¹⁰³Sn in the d5/2–g7/2–s1/2–d3/2–h11/2 shell model with a surface delta force

¹⁰³Sn is modelled as three neutrons outside an inert ¹⁰⁰Sn core, in the finite basis of the orbits 1d5/2, 0g7/2, 2s1/2, 1d3/2 and 0h11/2 at ε = 0, 0.2, 2.4, 2.6 and 3 MeV. They interact only through the surface delta force −4πA δ(Ω₁₂), with all radial integrals set to 1 and A = 0.25 MeV. Bound the ground-state energy E, the lowest of 448 levels.

Bounds are rounded outwards (lower ones down, upper ones up). Gaps come from the printed numbers.

Some diagonal elements of the interaction V, in MeV:
d5/2–d5/2, J = 0, 2, 4: −0.75, −0.17, −0.07
d5/2–g7/2, J = 1…6: 0, −0.06, 0, −0.13, 0, −0.35
d5/2–s1/2, J = 2, 3: −0.30, 0
g7/2–g7/2, J = 0, 2, 4, 6: −1.00, −0.24, −0.12, −0.06
g7/2–s1/2, J = 3, 4: 0, −0.22
s1/2–s1/2, J = 0: −0.25
Between J = 0 pairs in d5/2, g7/2, s1/2, d3/2, h11/2, V ≈ [−0.75, −0.87, −0.43, −0.61, −1.06; −0.87, −1.00, −0.50, −0.71, −1.22; −0.43, −0.50, −0.25, −0.35, −0.61; −0.61, −0.71, −0.35, −0.50, −0.87; −1.06, −1.22, −0.61, −0.87, −1.50].

Average over all determinants of (d5/2)³. Pair counts times means of the unrounded V are 3·(−0.150) for d5/2–d5/2. With Σε = 0, this centroid, which E can't exceed, is about −0.45.

H is the sum over 3 pairs of V + (ε₁ + ε₂)/2, whose lowest eigenvalues are at least −2.802 (J = 0⁺), −0.978 (J = 2⁺), −0.456 (J = 4⁺) and −0.312 (J = 6⁺). So E ≥ 3·(−2.802) ≥ −8.41. By Sasaki's bound one pair state holds at most (3 − 1)/2 = one pair, so filling the multiplets gives E ≥ 1·(−2.802) + 2·(−0.978) ≥ −4.76.

Minimizing ⟨H⟩ over two-body density matrices that obey necessary conditions gives a lower bound. Coupled to good angular momentum, the matrix has 160 entries. D, Q and G require ⟨O†O⟩ ≥ 0 for O = aa, a†a† and a†a, and T1 and T2 require ⟨O†O + OO†⟩ ≥ 0 for a†a†a† and a†a†a, in blocks labelled by the rank and parity of O. Where a row's optimum clearly violates a block not yet imposed, one is named.
conditions | blocks, largest size | E ≥ | gap | violated eigenvalue | time
D | 17, 9 | −8.41 | 368% | G(1⁺): −0.17 | 60 ms
DQ | 34, 9 | −8.41 | 368% | G(1⁺): −0.17 | 0.2 s
DG | 37, 14 | −3.34 | 70% | T2(1/2⁺): −0.0035 | 0.3 s
DQG | 54, 14 | −3.34 | 70% | T2(1/2⁺): −0.0035 | 0.3 s
+T1 | 81, 37 | −3.34 | 70% | T2(1/2⁺): −0.0035 | 2 s
+T2 | 112, 118 | −3.33 | 69% | – | 27 s
From above, Hartree–Fock (0.3 s) gives −0.67 and diagonalization in the better parity sector (245 states, 20 ms) gives −2.15. So −3.33 ≤ E ≤ −2.15 MeV, with the lower bound from the +T2 row, whose own certificate isn't printed. Gaps to that upper bound are shares of 1.70 MeV, the trial state's gain below the centroid.

In the trial state, the DQG certificate's squares make up its gap of 1.19 MeV (G 99%, D 1%). Of its 20 G blocks, these matter most. Listed, from unrounded values, are the lowest eigenvalue at the DQ optimum, the MeV lost if the block is dropped, its squares' value in the trial state, and the main transitions in its leading square.
block | eigenvalue | loss | value | transitions
(1⁺) | −0.17 | 0.33 | 0.38 | 82% h11/2→h11/2, 8% d5/2→d5/2
(3⁺) | −0.17 | 0.11 | 0.30 | 25% d3/2→d3/2, 20% s1/2→g7/2, 14% d3/2→g7/2
(5⁺) | −0.17 | 0.033 | 0.14 | 85% h11/2→h11/2, 9% d5/2→d5/2
(3⁻) | −0.07 | 0.0053 | 0.04 | 55% h11/2→d5/2, 37% h11/2→g7/2, 4% d5/2→h11/2

The orbits' occupations (uncertified), and the number of pairs in the fullest J = 0 state, with I the total spin:
optimum | d5/2 | g7/2 | s1/2 | d3/2 | h11/2 | pairs | ⟨I²⟩
DQ | 1.03 | 1.20 | 0.10 | 0.19 | 0.48 | 3.00 | −45.9
DQG | 1.36 | 1.31 | 0.05 | 0.08 | 0.20 | 1.41 | 0.0
+T1 | 1.36 | 1.31 | 0.05 | 0.08 | 0.20 | 1.41 | 0.0
+T2 | 1.35 | 1.32 | 0.05 | 0.08 | 0.20 | 1.41 | 0.03
Hartree–Fock | 2.35 | 0.62 | 0.01 | 0.02 | 0 | 0.18 | 22.6
diagonalization | 1.78 | 1.01 | 0.03 | 0.05 | 0.13 | 0.87 | 8.8
The +T2 optimum is still no state, as an odd number of nucleons has ⟨I²⟩ ≥ 3/4.

Neighbouring nuclei, with the same H, have these two lower bounds and upper bound:
nucleus | DQG | +T2 | E ≤
¹⁰²Sn | −2.24 | −2.24 | −2.23
¹⁰³Sn | −3.34 | −3.33 | −2.15
¹⁰⁴Sn | −4.43 | −4.40 | −4.38
¹⁰⁵Sn | −5.50 | −5.45 | −4.20
Removing a neutron from ¹⁰³Sn changes E by −0.09 to 1.10 MeV. E(¹⁰²Sn) + E(¹⁰⁴Sn) − 2E(¹⁰³Sn) is between −2.34 and 0.05, which leaves its sign open.